Two protons and three neutrons in the 0g9/2 shell with pairing and a hexadecapole force: bounds on the lowest I = 1/2, T = 1/2 level

Two protons and three neutrons occupy one j = 9/2 orbit, a finite basis of 20 states, as in the simplest model of ⁸⁵Mo on a ⁸⁰Zr core. In MeV,
H = −1.5 n₀ − 0.6 n₁ − 0.02 n₂ + 0.4 n₃ + 0.41 n₄ + 0.02 n₅ − 0.38 n₆ − 0.26 n₇ + 0.43 n₈ − 0.13 n₉,
where n_J counts the pairs of angular momentum J = 0, …, 9 (isospin 1 for even J, 0 for odd). The pair energies are those of a hexadecapole–hexadecapole attraction, rounded, with a further 0.5 MeV of attraction for J = 0. Bound E, the lowest of the five levels with total spin I = 1/2 and isospin T = 1/2.

Bounds are rounded outwards (lower ones down, upper ones up), and the certificate's collected terms down. Gaps and percentages come from the printed numbers.

⟨H⟩ depends only on the mean n_J ≥ 0, so minimizing it under any conditions that every state obeys bounds E from below. There are 5·4/2 = 10 pairs, so E ≥ 10·(−1.5) = −15. Written as a sum over pairs, T² fixes Y = n₀ + n₂ + n₄ + n₆ + n₈ at T(T + 1)/2 + 3·5·3/8 = 6. Likewise I² fixes X = 2 n₁ + 6 n₂ + 12 n₃ + 20 n₄ + 30 n₅ + 42 n₆ + 56 n₇ + 72 n₈ + 90 n₉ at I(I + 1) + 5·3·j(j + 1) = 3/4 + 1485/4 = 372. These sum rules give −9.20, at n₀ = 40/7, n₆ = 2/7 and n₉ = 4.

The square of the rank-k multipole operator (k = 2, …, 9) can't be negative. Recoupled into pairs, it is G_k = 5 + 2 Σ R_k(J) n_J ≥ 0, with R_k(J) = −10(−1)^J{9/2 9/2 J; 9/2 9/2 k} (a 6j symbol). The isovector one (k ≥ 1) is G′_k = 15 + 2 (Σ_(J even) − 3 Σ_(J odd)) R_k(J) n_J ≥ 0. The SO(5) quasi-spin Casimir gives n₀ = [(5 − v)(21 − v)/4 + t(t + 1) − 3/4]/10 at seniority v and reduced isospin t. State counting allows (v, t) = (3, 1/2) and (5, 1/2), with n₀ = 9/10 and 0, so n₀ ≤ 9/10.

Of these 18 inequalities the minimum violates seven. Each step imposes the violated one that raises the bound most. Only the closest runners-up are named, and bounds come from the unrounded minima.
1. Imposing n₀ ≤ 9/10 gives E ≥ −4.89, at n₀ = 9/10, n₁ ≈ 2.30, n₆ = 51/10 and n₉ ≈ 1.70. In its place, G₇ (which was −6.6) would give −6.06, G₅ (which was −6.2) would give −7.04 and G′₁ (which was −16) would give −7.07.
2. G′₂ = 15 + (66 n₀ − 174 n₁ + 43 n₂ − 69 n₃ + n₄ + 57 n₅ − 32 n₆ + 96 n₇ − 12 n₈ − 108 n₉)/33 is −5.8 there. Imposing G′₂ ≥ 0 gives E ≥ −4.85, at n₀ = 9/10, n₁ ≈ 1.97, n₆ = 51/10, n₇ ≈ 0.839 and n₉ ≈ 1.19.
Now all 18 hold. For a certificate, subtract the conditions with rounded multipliers, collect terms, and give all 10 pairs the lowest coefficient:
H ≥ H − 0.925 (9/10 − n₀) − 0.00742 G′₂ + 0.0188 (Y − 6) − 0.00517 (X − 372)
≥ 0.8666 − 0.5711 n₀ − 0.5713 n₁ − 0.0419 n₂ + 0.3534 n₃ + 0.3251 n₄ − 0.1480 n₅ − 0.5712 n₆ − 0.5712 n₇ + 0.0792 n₈ − 0.5711 n₉
≥ 0.8666 − 10·0.5713 ≥ −4.85.
Leaving out one group at a time, the linear program falls to −5.69 without seniority and to −4.89 without the G′_k, and can spare the even-rank G_k or the odd-rank G_k.

Trial states in this sector bound E from above. One of greatest G₂, with n_J ≈ 0.40, 0.49, 1.64, 0.46, 1.51, 1.04, 1.92, 0.15, 0.53, 1.85, gives E ≤ −0.89. The best I = 1/2, T = 1/2 vector in 356 determinants (0.1 s), with n_J ≈ 0.40, 0.39, 1.55, 0.60, 1.41, 1.00, 2.28, 0.16, 0.36, 1.84, gives E ≤ −1.01. The best vector's excess of 3.84 MeV over −4.85 comes from the certificate's terms (multiplier times value in the unrounded state), led by 0.8964·1.41 for n₄ (33%), 0.5294·1.55 for n₂ (21%), 0.9247·0.604 for n₃ (15%), 0.925·0.499 for (9/10 − n₀) (12%) and 0.4233·0.999 for n₅ (11%).

For O of the form a†a†a† (T1) or a†a†a (T2), the three-body terms of O†O + OO† ≥ 0 cancel, which leaves 49 matrix conditions on the n_J, of size ≤ 10. Step 2 violates 14, above all T2 at rank 5/2 and isospin 1/2. That one implies −28 n₀ − 63 n₁ + 87 n₂ + 12 n₃ + 22 n₄ + 86 n₅ − 5 n₆ + 92 n₇ + 7 n₈ − 17 n₉ ≥ 0, where step 2 has −118, and this cut alone gives −4.80. With all 49, a minimum (uncertified) has n_J ≈ 0.90, 1.40, 0.28, 0.00, 0.00, 0.04, 4.82, 1.94, 0.00, 0.61.
conditions | E ≥ | gap | time
sum rules | −9.20 | 666% | <1 ms
linear program | −4.85 | 312% | 2 ms
+ T1 | −4.85 | 312% | 20 ms
+ T2 | −4.62 | 293% | 80 ms
Gaps to the upper bound are shares of the 1.23 MeV of binding below 0.22, the mean energy of all T = 1/2 states. So −4.62 ≤ E ≤ −1.01 MeV, with the lower bound from the T2 row, whose own certificate isn't printed.

Adding ⟨H⟩ ≤ −1.01 and extremizing each n_J encloses its mean in the true lowest state.
J | linear program | + T1, T2
0 | 0.00 to 0.90 | 0.00 to 0.90
1 | 0.00 to 2.77 | 0.00 to 2.30
2 | 0.00 to 4.59 | 0.00 to 3.61
3 | 0.00 to 3.08 | 0.00 to 2.37
4 | 0.00 to 4.28 | 0.00 to 3.78
5 | 0.00 to 4.00 | 0.00 to 3.05
6 | 0.00 to 6.00 | 0.00 to 5.63
7 | 0.00 to 4.00 | 0.00 to 3.84
8 | 0.00 to 3.28 | 0.00 to 2.99
9 | 0.00 to 2.87 | 0.00 to 2.65